28 strictly correlated electrons in an exponential dot

In the continuous plane, 28 electrons have a density ρ ∝ exp(−2r). Pairs at distance d repel with w = 1/d. V is the least mean repulsion of any plan, a joint distribution of the 28 positions with density ρ.

Bounds on V are rounded outwards (lower ones down, upper ones up), and percentages come from the printed numbers unless stated otherwise.

A first bound uses only ∫r²ρ = 28·1.5 = 42. As Σ_{i<j} d² = 28Σ|r_i|² − |Σr_i|², the mean d² of the 378 pairs is at most (2/27)·42 ≈ 3.11, and since w is falling and convex in d², V is at least 378 times w at that d²: V ≥ 214.

Upper bounds. The mean number N(r) within r is 1, 2, … at r = 0.147, 0.218, 0.277, 0.331, 0.382, 0.432, 0.481, 0.529, 0.578, 0.627, 0.678, 0.730, 0.783, 0.839, 0.898, 0.959, 1.02, 1.09, 1.17, 1.25, 1.35, 1.45, 1.57, 1.72, 1.90, 2.15, 2.57. Cut ρ into 2800 thin annuli of equal weight, deal them into 100 equally likely configurations, optimize each one's angles and rotate it at random. Placing electrons at N(r) = t, 1 + t, 2 + t, … for 0 < t < 1 gives V ≤ 360.20, the zigzag t, 2 − t, 2 + t, 4 − t, 4 + t, … gives 359.89, and annealing the deal gives 359.52 (23 s).

Lower bounds. Suppose w ≥ g = u(r) + u(r′) + Σ_{l≤L} K_l(r, r′) cos lθ at all radii and mutual angles θ, where each kernel K_l is positive semidefinite. Summed over all pairs and self-pairs, its term is a sum of squared multipole moments, which average at least those of ρ (zero for l > 0). So V ≥ 27∫ρu + ½∬ρρK₀ − ½Σ∫ρK_l(r, r). A semidefinite program finds g in 22 radial splines, and interval arithmetic checks it everywhere, lowering it slightly where needed. Gaps to the best plan are relative to its repulsion:
L | unknowns | V ≥ | gap | time | g at r = r′ = 0.84
0 | 253 | 247.86 | 31% | 5 s | 0.595
1 | 506 | 314.95 | 12% | 11 s | 0.840 + 0.368 cos θ
2 | 759 | 339.94 | 5.4% | 10 s | 0.984 + 0.579 cos θ + 0.189 cos 2θ
3 | 1012 | 350.82 | 2.4% | 12 s | 1.084 + 0.734 cos θ + 0.314 cos 2θ + 0.113 cos 3θ
4 | 1265 | 355.66 | 1.1% | 21 s | 1.154 + 0.844 cos θ + 0.406 cos 2θ + 0.186 cos 3θ + 0.065 cos 4θ
6 | 1771 | 358.79 | 0.20% | 30 s | 1.236 + 0.978 cos θ + 0.517 cos 2θ + 0.276 cos 3θ + 0.139 cos 4θ + 0.061 cos 5θ + 0.019 cos 6θ
8 | 2277 | 359.19 | 0.092% | 51 s | 1.268 + 1.034 cos θ + 0.565 cos 2θ + 0.318 cos 3θ + 0.173 cos 4θ + 0.087 cos 5θ + 0.039 cos 6θ + 0.014 cos 7θ + 0.003 cos 8θ
12 | 3289 | 359.21 | 0.086% | 82 s | 1.268 + 1.034 cos θ + 0.565 cos 2θ + 0.318 cos 3θ + 0.173 cos 4θ + 0.088 cos 5θ + 0.039 cos 6θ + 0.014 cos 7θ + 0.003 cos 8θ + 0.001 cos 10θ + 0.001 cos 11θ
Terms of g under 0.0005 in size are left out.

So 359.21 ≤ V ≤ 359.52. What follows is uncertified. In the best plan, multipole fluctuations account for 4% of the unrounded gap (l = 1), 4% (l = 2), 3% (l = 3), 3% (l = 4), 3% (l = 5) and 4% (l = 6). The rest is any other l, w − g on the plan's pairs, and discretization.

The bound's derivative approximates the Kantorovich potential v = δV/δρ; a trap −v would balance the repulsion. The last three columns are averages over the best plan, for an electron at r and for the count within r:
r | N(r) | ρ | v − v(3.5) | r² × outward force | distance to nearest neighbour | count's variance
0.062 | 0.20 | 16 | 35.9 | 0.03 | 0.28 | 0.2
0.11 | 0.59 | 14 | 35.5 | 0.15 | 0.28 | 0.2
0.31 | 3.60 | 9.6 | 31.7 | 2.21 | 0.30 | 0.3
0.46 | 6.58 | 7.1 | 28.2 | 5.05 | 0.34 | 0.4
0.6 | 9.45 | 5.4 | 24.9 | 8.19 | 0.38 | 0.8
0.76 | 12.57 | 3.9 | 21.4 | 11.93 | 0.44 | 0.9
0.93 | 15.53 | 2.8 | 18.1 | 15.66 | 0.51 | 0.4
1.1 | 18.07 | 2.0 | 15.3 | 18.86 | 0.57 | 0.7
1.4 | 21.53 | 1.1 | 11.2 | 22.92 | 0.70 | 0.4
1.8 | 24.48 | 0.49 | 7.30 | 25.88 | 0.94 | 0.3
2.9 | 27.42 | 0.054 | 1.63 | 27.59 | 1.8 | 0.4
3.5 | 27.80 | 0.016 | 0 | 27.38 | 2.3 | 0.2

How closely the rounded series for g follow w at r = r′ = 0.84 (rounded and not yet lowered, they can slightly exceed it):
θ | w | L = 1 | L = 2 | L = 4 | L = 12
15° | 4.560 | 1.195 | 1.707 | 2.485 | 3.083
30° | 2.300 | 1.159 | 1.580 | 2.055 | 2.232
45° | 1.555 | 1.100 | 1.393 | 1.554 | 1.551
60° | 1.190 | 1.024 | 1.179 | 1.155 | 1.187
75° | 0.978 | 0.935 | 0.970 | 0.922 | 0.979
90° | 0.842 | 0.840 | 0.795 | 0.813 | 0.839
105° | 0.750 | 0.745 | 0.670 | 0.748 | 0.751
120° | 0.687 | 0.656 | 0.600 | 0.683 | 0.686
150° | 0.616 | 0.521 | 0.577 | 0.594 | 0.616
180° | 0.595 | 0.472 | 0.594 | 0.595 | 0.594

Each program's dual is a relaxed pair distribution. In any plan 28 + 2⟨Σ_{i<j} cos lθ⟩ is a mean square, but these distributions need to keep it nonnegative only for l ≤ L:
l | L = 1 | L = 2 | L = 4 | L = 12 | plan
1 | 0.3 | 0.3 | 0.2 | 0.3 | 0.2
2 | −715 | 1.6 | 1.3 | 0.5 | 1.0
3 | 107 | −685 | 1.2 | 3 | 4
4 | 744 | 134 | 9 | 4 | 1.2
5 | −98 | 72 | −546 | 5 | 8
6 | −646 | 673 | 171 | 14 | 9